OHe⁹⁺ at a bond length of 0.8, lowest δ state: a short moment bootstrap, with its complete proof

An electron moves around two fixed nuclei on the z axis: A, of charge 8, at z = −0.4, and B, of charge 2, at z = 0.4. Its distances are a from A and b from B. E is the lowest level with angular momentum 2 about the z axis. In atomic units, without the constant Coulomb energy between A and B,
  H = −∇²/2 + V, with V = −8/a − 2/b.
A large variational calculation gives a computed E, which guides the searches but is not used in the proofs. The task is to bound E from both sides without a basis set, by a proof that can be checked by hand.

Use the prolate spheroidal coordinates λ = 5(a + b)/4 and μ = 5(a − b)/4, and let p = λ² − μ², so that λ ≥ 1, −1 ≤ μ ≤ 1 and V = 15μ/p − 25λ/p. The lowest state is unique and has no nodes beyond those that its symmetry forces, so it is χ times a function of λ and μ, where χ = (x + iy)². As ∇²χ = 0, ∇²(χf) = χΔf, where Δf = ∇²f + 2∇χ·∇f/χ. Then
  |∇λ|² = 25(λ² − 1)/(4p), |∇μ|² = 25(1 − μ²)/(4p), ∇λ·∇μ = 0, Δλ = 75λ/(2p), Δμ = −75μ/(2p).

Let ψ be the lowest state, ⟨X⟩ the mean of X with weight |ψ|², and g = ∇ ln(ψ/χ). For any function f, ⟨f(H − E)⟩ = 0, which after integrating by parts reads
  ⟨f|g|²/2 + f(V − E) − Δf/4⟩ = 0.
For any vector field Y, integrating by parts gives
  ⟨Y·g + div Y/2⟩ = 0,
where div includes the weight |χ|², so that div(h∇v) = ∇h·∇v + hΔv. Here Y and ∇f must stay bounded near the charges, have no jumps, and grow at most like a power, so that no boundary term is left. The bootstrap keeps a few of these identities, forgets that they come from a wave function, and allows any probability distribution of the configuration and of g that satisfies them. The bound is the lowest energy of any allowed distribution. An identity that this distribution already satisfies can't improve it alone. One that it violates may not either, if other distributions tie with it. To prove a bound, add the identities with multipliers, so that f and Y become sums. Completing the square in g gives
  ⟨f(V − E) − Δf/4 + div Y/2 − |Y|²/(2f)⟩ ≤ 0, provided that f ≥ 0.
So if the function in these brackets is nowhere negative with E₀ in place of E, then (E − E₀)⟨f⟩ ≥ 0, and E ≥ E₀. “Proved” means that this was verified rigorously for all configurations by Bernstein subdivision. Proved bounds are rounded outwards, the window comes from the printed bounds, and its percentage is rounded up. Limits are for ε → 0⁺, and a vanishing probability can still add to a mean that is large there. The distributions are rounded, so they meet even the kept identities only to within about 3% of their terms.

Each round scans a list of 12 simple identities for single additions, taking each f with its matching Y. It also looks for groups, by adding all the identities up to some degree and, if they gain, dropping the least useful in turn. It sets aside additions that gain too little, are numerically doubtful, or would bring more than 6 new identities or 10 in all. Of the rest it keeps the one with the largest estimate of ln(old gap/new gap)/(n + 1), even if another has a better bound. Here n is the number of identities added, and the gap is to the computed E. Any other additions shown are picked afterwards, and only if their bounds are worse and don't nearly tie. The tests on the distributions also come afterwards, and play no part in the choice.

Start with (1) and (2):
  (1) f = 1: ⟨|g|²⟩/2 + 15⟨μ/p⟩ − 25⟨λ/p⟩ − E = 0.
  (2) Y = ∇λ: ⟨∇λ·g⟩ + 75⟨λ/p⟩/4 = 0.
With f = 1 and Y = 2.14∇λ, E ≥ −14.4 is proved.
The allowed distribution with the lowest energy is about this one (computed), which no wave function has:
  probability 1 at λ = 1/ε + 1, μ = 0 (far away, in the midplane), with g = −2.14∇λ
  probability 1.4ε at λ = 1, μ = ε − 1 (at A), with g = −2.14∇λ

Round 1. Some of the candidate identities, tested on this distribution with E = −14.4:
  (3) Y = μ∇λ: ⟨μ∇λ·g⟩ + 75⟨λμ/p⟩/4 = 0.
    Here the left side is 0 − 13.1 ≈ −13.1.
  (4) f = λ: ⟨λ|g|²⟩/2 − 75⟨λ/p⟩/8 − 25⟨λ²/p⟩ + 15⟨λμ/p⟩ − E⟨λ⟩ = 0.
    Here the left side tends to +∞.
  (5) Y = λ∇λ: ⟨λ∇λ·g⟩ + 175⟨λ²/p⟩/8 − 25⟨1/p⟩/8 = 0.
    Here the left side tends to −∞.
  (6) Y = λ∇μ: ⟨λ∇μ·g⟩ − 75⟨λμ/p⟩/4 = 0.
    Here the left side is 0 + 13.1 ≈ 13.1.
  (7) f = μ: ⟨μ|g|²⟩/2 + 75⟨μ/p⟩/8 − 25⟨λμ/p⟩ + 15⟨μ²/p⟩ − E⟨μ⟩ = 0.
    Here the left side is 0 − 6.6 + 17.5 + 10.5 + 0 ≈ 21.4.
  (8) Y = ∇μ: ⟨∇μ·g⟩ − 75⟨μ/p⟩/4 = 0.
    Here the left side is 0 + 13.1 ≈ 13.1.
Adding identities to those kept so far would give (computed):
  (3): no gain (meaning under about 1% of what is left to gain)
  (4) and (5): E ≥ −9.5
  (6): E ≥ −8.4
  (3) and (7): E ≥ −11.5
  (8): E ≥ −5.6
Keep (8). The optimum is near f = 1 and Y = 1.33∇λ + 0.8∇μ. To more digits, its bound is −5.56.
The search goes on, and adds identities in two more rounds. A short proof is then sought for each round in turn, from the last back, and this is the latest round that gives one. The best bound proved along the way, by Bernstein subdivision, is E ≥ −5.152, with f = 1 − 0.02λ + 0.194μ + 0.002λ² and Y = (1.193 + 0.24μ)∇λ + 0.874∇μ.

For a short proof, settle for E₀ = −5.6. Try larger and larger scales for the multipliers, rounding them to whole numbers one at a time and optimizing the rest again. The shortest proof found has f = 15 and Y = 20∇λ + 12∇μ. Then
  Δf = 0
  div Y = 150(5λ − 3μ)/p
  |Y|² = 2500(λ² − 1)/p + 900(1 − μ²)/p
  U = f(V − E₀) − Δf/4 + div Y/2 = 84
No term of f is negative, so it remains to show that 2fU ≥ |Y|². Multiply by D = λ² − μ², which is positive:
  2DU = 168λ² − 168μ²
  D|Y|² = −1600 + 2500λ² − 900μ²
  N = D(2fU − |Y|²) = 1600 + 20λ² − 1620μ²
Take out factors that can't be negative in any configuration:
  N = 20(λ² − 1) + 1620(1 − μ²)
In the final forms, every term is a product of squares and of factors that are nonnegative in the allowed ranges, so N ≥ 0 everywhere, and E ≥ −5.6.

For an upper bound, try ψ = χP exp(−S), with S = αλ and P a polynomial. With the parameters optimized (computed), a constant polynomial gives −4.858.
For one more term in it, 10 candidates are tried. The best, and a few of those that do clearly worse, would give:
  μ: −5.087
  λμ²: −4.860
  λ²μ²: −4.859
  λ: −4.859
  μ²: −4.860
Keep μ.

Take S = 5λ/4 and P = 3 − 2μ. By the variational principle E ≤ ⟨WP² + |∇P|²/2⟩/⟨P²⟩, where ⟨X⟩ is now the mean of X with weight |χ|² exp(−2S). Here
  W = V + ΔS/2 − |∇S|²/2 = 5(125 − 40λ + 384μ − 125λ²)/(128p)
  P² = 9 − 12μ + 4μ²
  |∇P|²/2 = 25(1 − μ²)/(2p)
The volume element times |χ|² is proportional to (1 − μ²)²(λ² − 1)²(λ² − μ²), with μ from −1 to 1 and λ from 1 to ∞. Every integrand is then a polynomial times exp(−kλ), and the integrals Aₙ of λⁿ exp(−kλ) obey Aₙ = A₀ + nAₙ₋₁/k. This gives ⟨1/p⟩ ≈ 0.1447, ⟨λ/p⟩ ≈ 0.3650, ⟨μ/p⟩ = 0, ⟨λ²/p⟩ ≈ 1.021, ⟨λμ/p⟩ = 0, ⟨μ²/p⟩ ≈ 0.02067, ⟨μ⟩ = 0, ⟨λ²μ/p⟩ = 0, ⟨λμ²/p⟩ ≈ 0.05214, ⟨μ³/p⟩ = 0, ⟨μ²⟩ ≈ 0.1389 and ⟨λ²μ²/p⟩ ≈ 0.1458.
With the exact means, ⟨P²⟩ ≈ 9.5557 and ⟨WP² + |∇P|²/2⟩ ≈ −48.568, which proves E ≤ −5.082.

Together, −5.6 ≤ E ≤ −5.082, a window of 0.518. The continuum for this symmetry starts at 0, so the state is bound, and the window is at most 11% of its binding energy.